Proving the ground-state spin of a seven-site cluster with seven bonds as a hopping varies

The seven sites have one orbital each, and the seven bonds are 1–2–3, 4–5–6, 1–3, 1–4 and 1–7. The Hamiltonian is H = −t Σ hᵢⱼ + U Σ nᵢ↑nᵢ↓, where hᵢⱼ = Σσ (c†ᵢσ cⱼσ + h.c.) hops along a bond. Here t = 1 and U = 8, so energies are in units of t.

Let H(λ) be this Hamiltonian with the hopping on 2–3 multiplied by λ. E(S) is the finite model's lowest energy with seven electrons and total spin S. Which spin is lowest at each point of 0.4 ≤ λ ≤ 1?

Lower bounds are rounded down, intervals where the spin is proved are rounded inwards, and those that contain a crossing outwards. Percentages come from the printed intervals.

Values on a grid prove nothing in between, but each E is a minimum of functions linear in λ, and so is concave. It therefore lies above the chord through any two lower bounds, between their points, and below the straight line ⟨H(λ)⟩ of any one trial state, whose slope is that state's hopping energy on the scaled bonds per unit λ. The lower bounds below come from verified Cholesky factorizations (the numbers of multiplets are 784 for S = 1/2 and 392 for S = 3/2; 1 s in all), and the lines from the lowest state at each point, rounded upwards.

λ | E(1/2) ≥ | line above E(1/2) | E(3/2) ≥ | line above E(3/2) | other spins ≥
0.4 | −1.7263 | −1.7233 − 0.007λ | −1.8573 | −1.8545 − 0.0066λ | −1.2008
0.65 | −1.8380 | −1.4341 − 0.6213λ | −1.8595 | −1.8523 − 0.0108λ | −1.2028
0.682 | −1.8583 | −1.4159 − 0.6486λ | −1.8598 | −1.8519 − 0.0114λ | −1.2031
1 | −2.1051 | −1.2091 − 0.8958λ | −1.8643 | −1.8472 − 0.0169λ | −1.2072

The lines above E(3/2) from λ = 0.4 and 0.65 meet at λ ≈ 0.5238, at a height of −1.8580. The nearest rival chord, under E(1/2), is at −1.7816 there and clears both ends too, so S = 3/2 on that whole interval. The points were chosen one at a time, each near the middle of a long stretch that was still open. Using every interval's chords and the lines from its two ends, they decide this much:

point added | proved | share of the range left open
0.4 and 1 | S = 3/2 on (0.4, 0.609); S = 1/2 on (0.728, 1) | 20%
0.65 | S = 3/2 on (0.4, 0.678); S = 1/2 on (0.686, 1) | 1.3%
0.682 | S = 3/2 on (0.4, 0.68379); S = 1/2 on (0.68446, 1) | 0.11%

The quartet and the doublet cross somewhere in 0.68379 ≤ λ ≤ 0.68446. At λ = 0.682 their lines' slopes are −0.0114 and −0.6486, so raising λ favours the doublet.